Testing the largest local energy for a sech-type well on the line

(a) A particle on the line has H = −d²/dx² + V with V = −8 sech⁶x (ħ²/2m = 1). E₀ is its lowest energy. The ground state has no node, so work among even states. Put y = sech²x ∈ (0, 1], so that y′ = −2y tanh x, tanh²x = 1 − y and V = −8y³. Let φ > 0 have −φ′/φ = W, where W = −3 tanh x. Prove or refute the claim E₀ ≤ sup Hφ/φ.
(b) As in (a), with V = −20 sech⁶x (which becomes −20y³) and W = (−4 − 2y) tanh x.

Bounds are rounded outwards (lower ones down, upper ones up). Gaps and percentages come from the rounded numbers as printed.

(a) The local energy is U = Hφ/φ = V + W′ − W². Here
  W′ = −3y and W² = 9 − 9y
  U = −9 + 6y − 8y³
  −7 − U = 2 − 6y + 8y³ = (y − 1/2)²(8 + 8y) ≥ 0
so sup U ≤ −7. That would bound E₀ if φ were a trial state, but it is not normalizable.

The other half of Barta's inequality, E₀ ≥ inf U, holds for any other W too, and needs no decay. With W = ay tanh x, U = −2ay + (3a − a²)y² + (a² − 8)y³, and inf U is largest near a = 3.50. For W = (7y/2) tanh x,
  W′ = 21y²/2 − 7y and W² = 49y²/4 − 49y³/4
  U = −7y − 7y²/4 + 17y³/4
  U + 14/3 = 14/3 − 7y − 7y²/4 + 17y³/4 = (y − 7/8)²(91/16 + 17y/4) + (959/3072 − 77y/256) ≥ 0
so E₀ ≥ −14/3 > −4.667. That exceeds −7, so the claim is false.

Upper bound. The state ψ = (sech x)^a has ⟨yⁿ⁺¹⟩/⟨yⁿ⟩ = 2(a + n)/(2a + 2n + 1), and kinetic energy a²/(2a + 1). So ⟨H⟩ = a²/(2a + 1) − 64a(a + 1)(a + 2)/((2a + 1)(2a + 3)(2a + 5)), which has a minimum near a = 3.13, and a = 3 gives E₀ ≤ 9/7 − 1280/231 = −983/231 < −4.255.

So −4.667 ≤ E₀ ≤ −4.255, a gap of 11% of the zero-point energy (3.73). Numerically (uncertified) E₀ ≈ −4.2750. On the same scale the lower bound misses it by 11%, and the upper by 0.54%.

(b) Here
  W′ = −6y² and W² = 16 − 12y² − 4y³
  U = −16 + 6y² − 16y³
  −127/8 − U = 1/8 − 6y² + 16y³ = (y − 1/4)²(2 + 16y) ≥ 0
so sup U ≤ −127/8 = −15.875. That would bound E₀ if φ were a trial state, but it is not normalizable.

With W = ay tanh x, U = −2ay + (3a − a²)y² + (a² − 20)y³, and inf U is largest near a = 6.30. For W = 6y tanh x,
  W′ = 18y² − 12y and W² = 36y² − 36y³
  U = −12y − 18y² + 16y³
  U + 14 = 14 − 12y − 18y² + 16y³ = (1 − y)²(14 + 16y) ≥ 0
so E₀ ≥ −14. That exceeds −127/8, so the claim is false.

Upper bound. The state ψ = (sech x)^a has ⟨yⁿ⁺¹⟩/⟨yⁿ⟩ = 2(a + n)/(2a + 2n + 1), and kinetic energy a²/(2a + 1). So ⟨H⟩ = a²/(2a + 1) − 160a(a + 1)(a + 2)/((2a + 1)(2a + 3)(2a + 5)), which has a minimum near a = 5.88, and a = 6 gives E₀ ≤ 36/13 − 3584/221 = −2972/221 < −13.447.

So −14.000 ≤ E₀ ≤ −13.447, a gap of 8.5% of the zero-point energy (6.53). Numerically (uncertified) E₀ ≈ −13.4653. On the same scale the lower bound misses it by 8.2%, and the upper by 0.28%.